Weighted cluster bounds for the t–J model on the chain at n = 2/3

Spin-½ electrons move on an infinite one-dimensional lattice, and the operators c are projected so that no site is doubly occupied. The bonds are j–(j+1). Each site has two bonds.

  H = Σ_bonds [−t T_ij + J(S_i·S_j − (1/4) n_i n_j)],

with T_ij = Σ_σ (c†_iσ c_jσ + h.c.), n_i = n_i↑ + n_i↓ and S_i the spin at i. Here t = 1 and J = 0.4. There are n = 2/3 electrons per site, and e is the ground-state energy per site. How well do clusters of 2 to 10 sites bound e from below?

Bounds are rounded outwards (lower ones down, upper ones up), and a tiny safety margin can shift even round values. Unless stated otherwise, gaps and percentages come from the printed numbers.

Single bonds. First write H as a sum of two-site operators h.
  1 per cell: h = −T_12 + 0.4 S_1·S_2 − 0.1 n_1 n_2. With N = 0 to 2 electrons the lowest levels are 0, −1 and −0.4.
A bond holds N = 4/3 on average, and the cheapest mixture has N = 1 and 2, with weights 2/3 and 1/3, so e ≥ 2/3 × (−1) + 1/3 × (−0.4) = −0.8000.

Upper bounds come from trial states. Uncorrelated sites, filled at random, have energy −2/45. A Fermi sea with one fixed spin direction on each site (a net spin of 0.33 per site) gives e ≤ −0.55132. Matrix-product states of bond dimension 16, 40 and 100 give e ≤ −0.65479, −0.65600 and −0.65623. A gap is the distance from a lower bound to −0.65623, relative to the energy −2/45 + 0.65623 ≈ 0.61179 gained over the uncorrelated sites.

Anderson's clusters. Averaging a ground state over the lattice's symmetries keeps its energy and gives equivalent terms equal means. So if a cluster operator h has the same total coefficient, for each type of term, as one cell of H − μ Σ n_i, then e − (2/3)μ = ⟨h⟩, which is at least the lowest level λ of h over all sectors of particle number and Sᶻ. Each bound has its own best μ, and a cluster's means refer to a mixture of the lowest states of h with the right density. The table gives the lower bound on e when each total is shared equally, and when the shares are optimized.
row | sites | bonds | largest sector | equal weights | optimized | gap | seconds
(a) | 0 1 2 | 2 | 6 | −0.81415 | −0.80001 | 24% | <0.1
(b) | 0 1 2 3 | 3 | 12 | −0.71160 | −0.70425 | 7.8% | <0.1
(c) | 0 1 2 3 4 | 4 | 30 | −0.70448 | −0.68827 | 5.2% | 0.1
(d) | 0 1 2 3 4 5 | 5 | 90 | −0.71449 | −0.68819 | 5.2% | 0.2
(e) | 0 1 2 3 4 5 6 | 6 | 210 | −0.68981 | −0.67436 | 3.0% | 0.3
(f) | 0 1 2 3 4 5 6 7 | 7 | 560 | −0.68662 | −0.67020 | 2.3% | 0.6
(g) | 0 1 2 3 4 5 6 7 8 | 8 | 1680 | −0.69145 | −0.67017 | 2.3% | 1
(h) | 0 1 2 3 4 5 6 7 8 9 | 9 | 4200 | −0.68037 | −0.66570 | 1.5% | 7
With equal weights (d) and (g) each lose to some smaller cluster. Optimized, (e) with 7 sites beats every equal-weight row.

Number the sites as listed, from 1. Row (b) has bonds 12 23 34. Its optimized weights, at μ = 0.53, round to
  h = −0.58(T_12 + T_34)/2 − 0.42 T_23 + 0.26(S_1·S_2 + S_3·S_4)/2 + 0.14 S_2·S_3 − 0.04(n_1 n_2 + n_3 n_4)/2 − 0.06 n_2 n_3 − 0.12(n_1 + n_4)/2 − 0.41(n_2 + n_3)/2.
With 0, 1, 2, … electrons the lowest levels are about 0.00, −0.75, −1.056, −1.058, −0.84. The proved minimum gives e ≥ −1.05835 + 0.53 × 2/3 ≥ −0.70502. A separate certificate, not shown, has less rounded coefficients, and its own minimum over all particle numbers gives −0.70425.

Row (c) has bonds 12 23 34 45. Its optimized weights, at μ = 0.66, round to
  h = −0.35(T_12 + T_45)/2 − 0.65(T_23 + T_34)/2 + 0.12(S_1·S_2 + S_4·S_5)/2 + 0.28(S_2·S_3 + S_3·S_4)/2 − 0.08(n_1 n_2 + n_4 n_5)/2 − 0.02(n_2 n_3 + n_3 n_4)/2 − 0.09(n_1 + n_5)/2 − 0.33(n_2 + n_4)/2 − 0.24 n_3.
The levels are about 0.00, −0.69, −1.02, −1.128, −1.128, −0.95. The proved minimum gives e ≥ −1.12829 + 0.66 × 2/3 = −0.68829. A separate certificate with less rounded coefficients gives −0.68827.

Row (f) has bonds 12 23 34 45 56 67 78. In its certificate, at μ = 0.6, h is the sum over rows of the coefficient times the average of the operators.
operators | equal share | mean at equal shares (uncertified) | optimized coefficient, rounded
T_ij, total −1:
  T_12, T_78 | 2/7 | 0.62 | −0.109
  T_23, T_67 | 2/7 | 0.60 | −0.261
  T_34, T_56 | 2/7 | 0.51 | −0.402
  T_45 | 1/7 | 0.59 | −0.228
S_i·S_j, total 0.4:
  S_1·S_2, S_7·S_8 | 2/7 | −0.23 | 0.037
  S_2·S_3, S_6·S_7 | 2/7 | −0.16 | 0.105
  S_3·S_4, S_5·S_6 | 2/7 | −0.15 | 0.164
  S_4·S_5 | 1/7 | −0.18 | 0.094
n_i n_j, total −0.1:
  n_1 n_2, n_7 n_8 | 2/7 | 0.35 | −0.025
  n_2 n_3, n_6 n_7 | 2/7 | 0.32 | −0.019
  n_3 n_4, n_5 n_6 | 2/7 | 0.37 | −0.037
  n_4 n_5 | 1/7 | 0.35 | −0.019
n_i, total −0.6:
  n_1, n_8 | 1/4 | 0.73 | −0.024
  n_2, n_7 | 1/4 | 0.62 | −0.109
  n_3, n_6 | 1/4 | 0.67 | −0.205
  n_4, n_5 | 1/4 | 0.66 | −0.262
The levels are about 0.00, −0.48, −0.79, −0.95, −1.042, −1.070, −1.070, −1.022, −0.88. The proved minimum gives e ≥ −1.07021 + 0.6 × 2/3 = −0.67021. A separate certificate with less rounded coefficients gives −0.67020. Equal weights let ⟨n_1⟩ exceed ⟨n_2⟩ by 0.11, and the optimum brings both to about 0.67.

Reweighting (f) gains 0.01642, or 54% of its gap at equal weights. By the unrounded bounds of separate runs, reweighting only n_i gives 19% of that gain, only n_i n_j gives 12%, only T_ij gives 12% and only S_i·S_j gives 10%. Reweighting all but n_i gives 95%, all but n_i n_j gives over 99%, all but T_ij gives 76% and all but S_i·S_j gives 79%.

The gap 0.01397 of (f) splits among the terms of H by the difference of their uncertified means:
term | coefficient per site | mean in the bound | in the best trial state | part of the gap
T_ij | −1 | 0.56028 | 0.54872 | 0.0116
S_i·S_j | 0.4 | −0.18245 | −0.17563 | 0.0027
n_i n_j | −0.1 | 0.36930 | 0.37266 | −0.0003

Result: −0.66570 ≤ e ≤ −0.65623, a gap of 1.5%. The lower bound comes from row (h), by a separate certificate that is not shown. The best mean-field energy found, −0.55132, is too high by 0.10491 to 0.11438.